Frustrating spins 1/2 on a ring of 7 with one edge capped

All 8 sites have spin s = 1/2. H = Σ J Sᵢ·Sⱼ over 9 bonds:
J = 2 on 2–8
J = 1 on 1–2, 2–3, 3–4, 4–5, 5–6, 6–7
J = x on 1–7, 1–8
As x rises from 0, bound the first point x* at which the ground state's total spin changes.

Bounds are rounded outwards (lower ones down, upper ones up), and the intercepts and slopes of the states' lines are rounded up. Percentages come from the printed bounds.

Write H = A + xB. For x ≤ 0, Lieb–Mattis applies to the sublattices {1,3,5,7,8} and {2,4,6}, of spins 5×1/2 = 5/2 and 3×1/2 = 3/2, so S = 1. Let E be the lowest energy with S = 1, and F that of the other 4 sectors. Certified diagonalization (<0.1 s) gives, at x = 0:
S | multiplets | energy ≥ | slope ⟨B⟩ ≤
0 | 14 | −3.526 | −0.315
1 | 28 | −3.659 | 0.321
2 | 20 | −2.598 | 0.427
3 | 7 | −0.811 | 0.446
4 | 1 | 1.999 | 0.501

Split B into solvable pieces, with S(…) summing spins:
  S₁·S(7,8) ≥ −(1/2)×(1 + 1) = −1
So B ≥ −1. By Weyl, F ≥ −3.526 − x while E's state at x = 0 gives E ≤ −3.658 + 0.321x, so x* ≥ 0.132/1.321 ≥ 0.0999.

E and F are concave, so they lie above their chords and below their states' lines ⟨A⟩ + x⟨B⟩. The spin holds while one of E's lines is under F's chords, and has changed once one of F's lines is under E's chords. A coarse scan first finds the spin changed at x = 0.5, so start there.
x = 0.5: E ≥ −3.54 with line −3.595 + 0.112x, and F ≥ −3.755 (S = 0) with line −3.462 − 0.583x.
  −3.658 + 0.321x minus F's chord is −0.132 at 0 and 0.2575 at 0.5, so x* ≥ 0.5×0.132/0.3895 ≥ 0.169.
  −3.462 − 0.583x minus E's chord is 0.197 at 0 and −0.2135 at 0.5, so x* ≤ 0.5×0.197/0.4105 ≤ 0.240.
x = 0.2: E ≥ −3.599 with line −3.652 + 0.266x, and F ≥ −3.601 (S = 0) with line −3.513 − 0.434x.
  −3.652 + 0.266x minus F's chord is −0.126 at 0 and 0.0022 at 0.2, so x* ≥ 0.2×0.126/0.1282 ≥ 0.1965.
  −3.513 − 0.434x minus E's chord is 0.146 at 0 and −0.0008 at 0.2, so x* ≤ 0.2×0.146/0.1468 ≤ 0.1990.
x = 0.198: E ≥ −3.5995 with line −3.6522 + 0.2666x, and F ≥ −3.5995 (S = 0) with line −3.5135 − 0.4338x.
  −3.6522 + 0.2666x minus F's chord is −0.1262 at 0 and 0.0000868 at 0.198, so x* ≥ 0.198×0.1262/0.1262868 ≥ 0.1978.
  −3.5135 − 0.4338x minus E's chord is 0.0001076 at 0.198 and −0.00126 at 0.2, so x* ≤ 0.198 + 0.002×0.0001076/0.0013676 ≤ 0.1982.

So 0.1978 ≤ x* ≤ 0.1982. The width is 0.20% of the lower end, and Weyl's bound reached 51% of that end. To first order in x, S = 0 would cross at (−3.526 + 3.659)/(0.321 + 0.315) ≈ 0.209. Classical spins start to cant near 0.161. Further diagonalization finds a ground state with S = 0 at x = 0.199, 0.5, 1, 1.5, 2, 3, 5 and 10.